Density-matrix bounds for cyanogen iodide (ICN) as the orbital space grows

The model geometry is linear, with these bond lengths in Å: C–I 2.00; C–N 1.16. H(M) is the Coulomb Hamiltonian of 10 electrons in the 5 highest filled orbitals of restricted Hartree–Fock/def2-SVP (core potential on I) and the first M − 5 of their MP2 natural virtual orbitals, with 14 inner orbitals (9 a₁, 1 a₂, 2 b₁, 2 b₂) kept full. This finite model is defined by its integrals in double precision, and its lower bounds say nothing about the continuum.

Orbitals (C2v labels; main atomic weights; outer means beyond the valence shells):
1 (a₁): σ(C–I, C–N); N 2p 53%, N 2s 22%
2 (b₁), 3 (b₂): π(C–I, C–N); C 2p 45%, N 2p 38%
4 (b₁), 5 (b₂): π on I; I 5p 80%, N 2p 15%
6 (b₁), 7 (b₂): π*(C–N); C 2p 50%, N 2p 47%
8 (a₁): partly outer σ
9 (a₁), 10 (a₂): outer I dδ
11 (a₁): σ*(C–I); I 5p 34%, C 2p 21%, non-valence 32%

E(M) is its lowest singlet eigenvalue, in millihartree (mEh) from the Hartree–Fock determinant Φ, at −388.8574 hartree. How tight are the lower bounds at M = 7, 8, 10 and 11, and does a bound for one space hold in the next?

Energy bounds are rounded outwards (lower ones down, upper ones up), and the tabulated MP2, CCSD and CCSD(T) energies towards E. The gaps and percentages that follow come from the printed numbers.

⟨H⟩ is linear in the one- and two-electron density matrices (the moments), so its minimum under conditions that every state obeys is a lower bound, here certified in interval arithmetic. The minimizing moments are called the optimum. With annihilators a, occupations n = a†a and their total N, ⟨B†B⟩ ≥ 0 for any linear combination B of monomials aa (D), a†a† (Q) or a†a (G). For aaa (T1) or a†aa (T2), the three-electron terms cancel in ⟨B†B + BB†⟩ ≥ 0. The moments are spin-invariant, and obey the sum rules ⟨X(N − 10)⟩ = ⟨XS_z⟩ = 0 for X = 1 or a†a.

The MP2 occupations of orbitals 6 to 11 are 0.051, 0.051, 0.014, 0.010, 0.010, 0.0094. Full CI gives the trial states Ψ, which are numerically exact.
M | determinants | totally symmetric singlet functions | distinct moments | E ≤
7 | C(7,5)² = 441 | 69 | 239 | −81.297
8 | C(8,5)² = 3,136 | 326 | 337 | −100.847
10 | C(10,5)² = 63,504 | 4,956 | 722 | −121.381
11 | C(11,5)² = 213,444 | 15,436 | 1,039 | −130.700

Lower bounds, each with its gap over the correlation energy −E(M) and its seconds:
M | DQ | DQG | DQG+T1 | DQG+T1+T2
7 | −296 (264%, 0.04) | −83.98 (3.3%, 0.08) | −83.281 (2.4%, 0.3) | −82.033 (0.91%, 0.9)
8 | −535 (431%, 0.06) | −104.85 (4.0%, 0.1) | −103.37 (2.5%, 0.3) | −101.505 (0.65%, 1.6)
10 | −1242 (923%, 0.3) | −129.84 (7.0%, 0.6) | −125.55 (3.4%, 1.3) | −122.153 (0.64%, 9.4)
11 | −2019 (1445%, 0.5) | −145.77 (12%, 0.8) | −138.69 (6.1%, 2.4) | −131.638 (0.72%, 21)

At M = 7 (moments are uncertified), the DQG optimum violates T1, for example on orbitals 1 [σ(C–I, C–N)], 2, 3 [π(C–I, C–N)], 4 [π on I] and 6, 7 [π*(C–N)]. Take B₁ = a₂↑a₁↓a₁↑, B₂ = a₆↓a₆↑a₄↑, B₃ = a₇↑a₆↑a₃↓ and B₄ = a₆↓a₆↑a₂↑, with {B₁†, B₂} = {B₁†, B₃} = 0 (braces are anticommutators).
rounded mean of | Ψ | DQG
{B₁†, B₁} = n₁↑n₁↓n₂↑ + (1−n₁↑)(1−n₁↓)(1−n₂↑) = 1 − n₁↑ − n₁↓ − n₂↑ + n₁↑n₁↓ + n₁↑n₂↑ + n₁↓n₂↑ | 0.97545 | 0.97462
{B₂†, B₂} = n₄↑n₆↑n₆↓ + (1−n₄↑)(1−n₆↑)(1−n₆↓) | 0.01524 | 0.01654
{B₃†, B₃} = n₃↓n₆↑n₇↑ + (1−n₃↓)(1−n₆↑)(1−n₇↑) | 0.00638 | 0.00695
{B₄†, B₄} = n₂↑n₆↑n₆↓ + (1−n₂↑)(1−n₆↑)(1−n₆↓) | 0.00599 | 0.00585
{B₁†, B₄} = [n₂↑ + (1−n₂↑)]a†₁↑a†₁↓a₆↓a₆↑ = a†₁↑a†₁↓a₆↓a₆↑ | −0.02877 | −0.03106
{B₂†, B₃} = [n₆↑ + (1−n₆↑)]a†₄↑a†₆↓a₇↑a₃↓ = a†₄↑a†₆↓a₇↑a₃↓ | −0.00084 | −0.00096
{B₂†, B₄} = [n₆↑n₆↓ − (1−n₆↑)(1−n₆↓)]a†₄↑a₂↑ = −(1 − n₆↑ − n₆↓)a†₄↑a₂↑ | 0.00784 | 0.00893
{B₃†, B₄} = [n₆↑ + (1−n₆↑)]a†₃↓a†₇↑a₆↓a₂↑ = a†₃↓a†₇↑a₆↓a₂↑ | 0.00149 | 0.00176
For B = B₁ − 11B₂ − 6B₃ + 21B₄, the last column gives ⟨B†B + BB†⟩ = 0.97462 + 121×0.01654 + 36×0.00695 + 441×0.00585 − 42×0.03106 − 132×0.00096 − 462×0.00893 − 252×0.00176 = −0.19441, against 0.37398 in Ψ. Alone, this 4×4 block gains next to nothing.

At M = 7, the DQG optimum violates T2, for example on orbitals 2, 3 [π(C–I, C–N)], 4, 5 [π on I] and 6, 7 [π*(C–N)]. Take B₁ = a†₃↓a₇↑a₂↑, B₂ = a†₅↓a₇↑a₄↑ and B₃ = a†₇↓a₇↑a₆↑.
rounded mean of | Ψ | DQG
{B₁†, B₁} = n₂↑(1−n₃↓)n₇↑ + (1−n₂↑)n₃↓(1−n₇↑) = n₃↓ − n₂↑n₃↓ + n₂↑n₇↑ − n₃↓n₇↑ | 0.0272 | 0.0303
{B₂†, B₂} = n₄↑(1−n₅↓)n₇↑ + (1−n₄↑)n₅↓(1−n₇↑) | 0.0100 | 0.0111
{B₃†, B₃} = n₆↑n₇↑(1−n₇↓) + (1−n₆↑)(1−n₇↑)n₇↓ | 0.0068 | 0.0065
{B₁†, B₂} = [n₇↑ + (1−n₇↑)]a†₂↑a†₅↓a₄↑a₃↓ = a†₂↑a†₅↓a₄↑a₃↓ | 0.0016 | 0.0018
{B₁†, B₃} = [n₇↑ + (1−n₇↑)]a†₂↑a†₇↓a₆↑a₃↓ = a†₂↑a†₇↓a₆↑a₃↓ | −0.0113 | −0.0126
{B₂†, B₃} = [n₇↑ + (1−n₇↑)]a†₄↑a†₇↓a₆↑a₅↓ = a†₄↑a†₇↓a₆↑a₅↓ | 0.0038 | 0.0044
For B = B₁ − B₂ + 2B₃, the last column gives ⟨B†B + BB†⟩ = 0.0303 + 0.0111 + 4×0.0065 − 2×0.0018 − 4×0.0126 − 4×0.0044 = −0.0042, against 0.0008 in Ψ. Alone, this 3×3 block gives E ≥ −83.85, closing 4.8% of the gap.

At M = 8, the DQG optimum violates T1, for example on orbitals 1 [σ(C–I, C–N)], 2 [π(C–I, C–N)], 4 [π on I], 6 [π*(C–N)] and 8 [partly outer σ]. Take B₁ = a₆↓a₆↑a₄↑, B₂ = a₆↓a₆↑a₂↑ and B₃ = a₈↑a₆↑a₁↓.
rounded mean of | Ψ | DQG
{B₁†, B₁} = n₄↑n₆↑n₆↓ + (1−n₄↑)(1−n₆↑)(1−n₆↓) = 1 − n₄↑ − n₆↑ − n₆↓ + n₄↑n₆↑ + n₄↑n₆↓ + n₆↑n₆↓ | 0.0140 | 0.0153
{B₂†, B₂} = n₂↑n₆↑n₆↓ + (1−n₂↑)(1−n₆↑)(1−n₆↓) | 0.0055 | 0.0052
{B₃†, B₃} = n₁↓n₆↑n₈↑ + (1−n₁↓)(1−n₆↑)(1−n₈↑) | 0.0044 | 0.0028
{B₁†, B₂} = [n₆↑n₆↓ − (1−n₆↑)(1−n₆↓)]a†₄↑a₂↑ = −(1 − n₆↑ − n₆↓)a†₄↑a₂↑ | 0.0071 | 0.0083
{B₁†, B₃} = [n₆↑ + (1−n₆↑)]a†₄↑a†₆↓a₈↑a₁↓ = a†₄↑a†₆↓a₈↑a₁↓ | −0.0006 | −0.0014
{B₂†, B₃} = [n₆↑ + (1−n₆↑)]a†₂↑a†₆↓a₈↑a₁↓ = a†₂↑a†₆↓a₈↑a₁↓ | 0.0008 | 0.0024
For B = B₁ − 2B₂ + 2B₃, the last column gives ⟨B†B + BB†⟩ = 0.0153 + 4×0.0052 + 4×0.0028 − 4×0.0083 − 4×0.0014 − 8×0.0024 = −0.0107, against 0.0164 in Ψ. Alone, this 3×3 block gives E ≥ −104.79, closing 1.5% of the gap.

At M = 8, the DQG optimum violates T2, for example on orbitals 1 [σ(C–I, C–N)], 2 [π(C–I, C–N)], 6 [π*(C–N)] and 8 [partly outer σ]. Take B₁ = a†₁↓a₆↑a₁↑ and B₂ = a†₂↓a₈↑a₁↑.
rounded mean of | Ψ | DQG
{B₁†, B₁} = n₁↑(1−n₁↓)n₆↑ + (1−n₁↑)n₁↓(1−n₆↑) = n₁↓ − n₁↑n₁↓ + n₁↑n₆↑ − n₁↓n₆↑ | 0.0041 | 0.0032
{B₂†, B₂} = n₁↑(1−n₂↓)n₈↑ + (1−n₁↑)n₂↓(1−n₈↑) | 0.0017 | 0.0002
{B₁†, B₂} = −[n₁↑ + (1−n₁↑)]a†₂↓a†₆↑a₈↑a₁↓ = −a†₂↓a†₆↑a₈↑a₁↓ | 0.0010 | 0.0025
In the last column the cross term's size exceeds the Cauchy–Schwarz limit √(0.0032×0.0002) = 0.0008. For B = B₁ − B₂, ⟨B†B + BB†⟩ = 0.0032 + 0.0002 − 2×0.0025 = −0.0016, against 0.0038 in Ψ. Alone, this 2×2 block gives E ≥ −104.81, closing 1.0% of the gap.

The best bounds enclose the fall in E at each step. The last two columns name the first trial state that lies below the smaller space's lower bound.
step | at least | at most | undercuts DQG | undercuts DQ
7 → 8 | −82.033 − (−100.847) = 18.814 | −81.297 − (−101.505) = 20.208 | M = 8 | none here
8 → 10 | −101.505 − (−121.381) = 19.876 | −100.847 − (−122.153) = 21.306 | M = 10 | none here
10 → 11 | −122.153 − (−130.700) = 8.547 | −121.381 − (−131.638) = 10.257 | M = 11 | none here
So a bound does not carry over: the best one for M = 7, 8 or 10 is provably false in the next space.

Floating-point approximations, and the side of E(M) on which the bounds put them:
M | MP2 | CCSD | CCSD(T)
7 | −68.8 above | −80.35 above | −80.47 above
8 | −95.8 above | −99.49 above | −99.64 above
10 | −112.4 above | −119.95 above | −120.15 above
11 | −120.4 above | −129.13 above | −129.46 above
With all 35 virtual orbitals, MP2 gives −209.3.